TM gap above band 2 of a square photonic crystal of square rods, with plane group p4mm

Light in the plane of an infinite crystal obeys −∇²E = (2πν)² εE, for the field perpendicular to the plane, where ν is 1 over the vacuum wavelength. The cell is spanned by perpendicular vectors of length 1. With centres in fractional coordinates, ε = 12 in a square of side 0.42 (parallel to the axes) centred at (0, 0); ε = 12 in a square of side 0.3 (parallel to the axes) centred at (1/2, 1/2); and ε = 2 elsewhere. Bound max ν₂(k) and min ν₃(k) over the Brillouin zone.

Bounds, including that on |k|, are rounded outwards (lower ones down, upper ones up). So are the percentages that bound gap/midgap, which come from the printed bounds on ν.

Wave vectors are listed in the reciprocal basis, so exp(2πi G·r) is periodic for integers G = (h, j), and |G|² = h² + j². The squares fill f = 0.42² ≈ 0.1764 and 0.3² ≈ 0.09000 of the cell. So ε has mean 4.664 and Fourier coefficients 10 × Σ f F S, where F is the product of sin x/x at x = π × side × each Cartesian component of G, and S is the mean of exp(−2πi G·r) over the centres. These are the first few, with each entry calculated from unrounded values:

G | G² | F | S | coefficient
(1, 0) | 1 | 0.734, 0.858 | 1, −1 | 0.522
(1, 1) | 2 | 0.539, 0.737 | 1, 1 | 1.614
(2, 0) | 4 | 0.183, 0.505 | 1, 1 | 0.776
(2, 1) | 5 | 0.134, 0.433 | 1, −1 | −0.153
(2, 2) | 8 | 0.033, 0.255 | 1, 1 | 0.288
(3, 0) | 9 | −0.184, 0.109 | 1, −1 | −0.423
(3, 1) | 10 | −0.135, 0.094 | 1, 1 | −0.154

Write [g] for a function's matrix in the kept plane waves. Ritz's method, with [ε], gives upper bounds. By Cauchy–Schwarz, multiplication by a positive g is at least the operator that is [1/g]⁻¹ on those waves and 0 on the rest. Apply that to g = c − ε, with a constant c > 12. The omitted waves then decouple and see ε = c. So replacing [ε] by c − [1/g]⁻¹ gives lower bounds, so long as each omitted wave has |k + G|² ≥ cν².

For example, at k = (1/2, 0) keep the two waves with |k + G|² = 0.25, the next having 1.25. The better standing wave puts 0.2664 + 0.0522 of its square in the squares, so ν₁² ≤ 0.25/(0.3186×12 + 0.6814×2), or ν₁ ≤ 0.220. For ν = 0.201, c ≈ 30.94, and the replacement's larger eigenvalue is c − 1/(0.3186×0.052798 + 0.6814×0.034554) ≈ 6.167, at most |k|²/ν² ≈ 6.188. So ν₁ ≥ 0.201 there.

Symmetry and time reversal leave 1/8 of the zone, a triangle with corners Γ = (0, 0), X = (1/2, 0) and M = (1/2, 1/2). There |k| ≤ 0.7072, so c = (least omitted |G| − 0.7072)²/0.49², rounded down, serves up to ν = 0.49. Where a coarse search puts the edges:

waves | next G² | c | ν₂ at Γ | ν₃ at M | time
13 | 5 | 9.73 | ≤ 0.345, no lower bound | ≤ 0.390, no lower bound | 4 ms
45 | 16 | 45.1 | [0.3338, 0.3368] | [0.3760, 0.3812] | 12 ms
137 | 45 | 149 | [0.33606, 0.33646] | [0.37977, 0.38052] | 41 ms
349 | 113 | 410 | [0.336333, 0.336428] | [0.38025, 0.38042] | 0.3 s

With 349 waves, the symmetry points and corners have:

k | vacuum ν² | ν₂ | ν₃
Γ | 0, 1 (×4) | [0.336, 0.337] | [0.454, 0.455]
X | 1/4 (×2), 5/4 (×4) | [0.236, 0.237] | [0.456, 0.457]
M | 1/2 (×4) | [0.293, 0.295] | [0.380, 0.381]

The quadratic form is convex in k. So on a triangle, the top Ritz value in the centre's two lowest states is greatest at a corner, and bounds ν₂ from above. Five triangles give ν₂ ≤ 0.3416:

corners | its ν there
Γ, (1/8, 0), (1/8, 1/8) | 0.3416, 0.3313, 0.3281
(1/8, 0), (1/4, 0), (1/8, 1/8) | 0.3307, 0.3120, 0.3296
(1/8, 1/8), (1/4, 0), (1/4, 1/4) | 0.3284, 0.3151, 0.3060
(1/4, 0), X, (1/4, 1/4) | 0.3097, 0.2474, 0.3205
(1/4, 1/4), X, M | 0.3185, 0.2497, 0.3201

For ν₃, take the lower-bound form, replace it by its tangent in k at the centre, and add a large penalty, of rank two, on its own two lowest states there. The least eigenvalue is then at most ν₃², and concave in k, so it's least at a corner. Five triangles give ν₃ ≥ 0.3697:

corners | its ν there
Γ, X, (1/4, 1/4) | 0.4227, 0.4345, 0.3993
(1/4, 1/4), X, (1/2, 1/4) | 0.3888, 0.4499, 0.4147
(1/4, 1/4), (1/2, 1/4), (3/8, 3/8) | 0.4056, 0.4069, 0.3841
(3/8, 3/8), (1/2, 1/4), (1/2, 3/8) | 0.3796, 0.4143, 0.3898
(3/8, 3/8), (1/2, 3/8), M | 0.3857, 0.3880, 0.3697

Now bisect the worst cell repeatedly, each half keeping its parent's bound if that is better.

triangles | max ν₂ ≤ | min ν₃ ≥ | gap/midgap ≥ | time
1 + 1 | 0.3859 | 0.3058 | not proved | 0.1 s
5 + 5 | 0.3416 | 0.3697 | 7.9% | 0.6 s
20 + 20 | 0.3365 | 0.3802 | 12.1% | 2.4 s
20 + 80 | 0.3365 | 0.3802 | 12.1% | 8.7 s

So 0.3365 < ν < 0.3802 has no TM mode. Conversely ν₂ ≥ 0.336333 at Γ and ν₃ ≤ 0.38042 at M, which encloses both edges and limits the ratio to 12.4%. Before rounding, the cutoff's uncertainty in those two levels makes up nearly all of the enclosures' combined width. Those two Ritz states hold 93% and 60% of their electric energy where ε = 12.

TE modes fill this gap: band 2 runs from below 0.295 at X to above 0.465 at Γ.

With 145 waves and other sizes:

side | max ν₂ | min ν₃
0.36, 0.24 | [0.363, 0.365] | [0.419, 0.421]
0.4, 0.28 | [0.343, 0.345] | [0.392, 0.394]
0.44, 0.32 | [0.328, 0.330] | [0.366, 0.368]
0.48, 0.36 | [0.317, 0.318] | [0.341, 0.343]

Raising ε anywhere lowers every frequency, so 0.345 < ν < 0.366 stays free of TM modes even if each side errs independently by up to 0.02.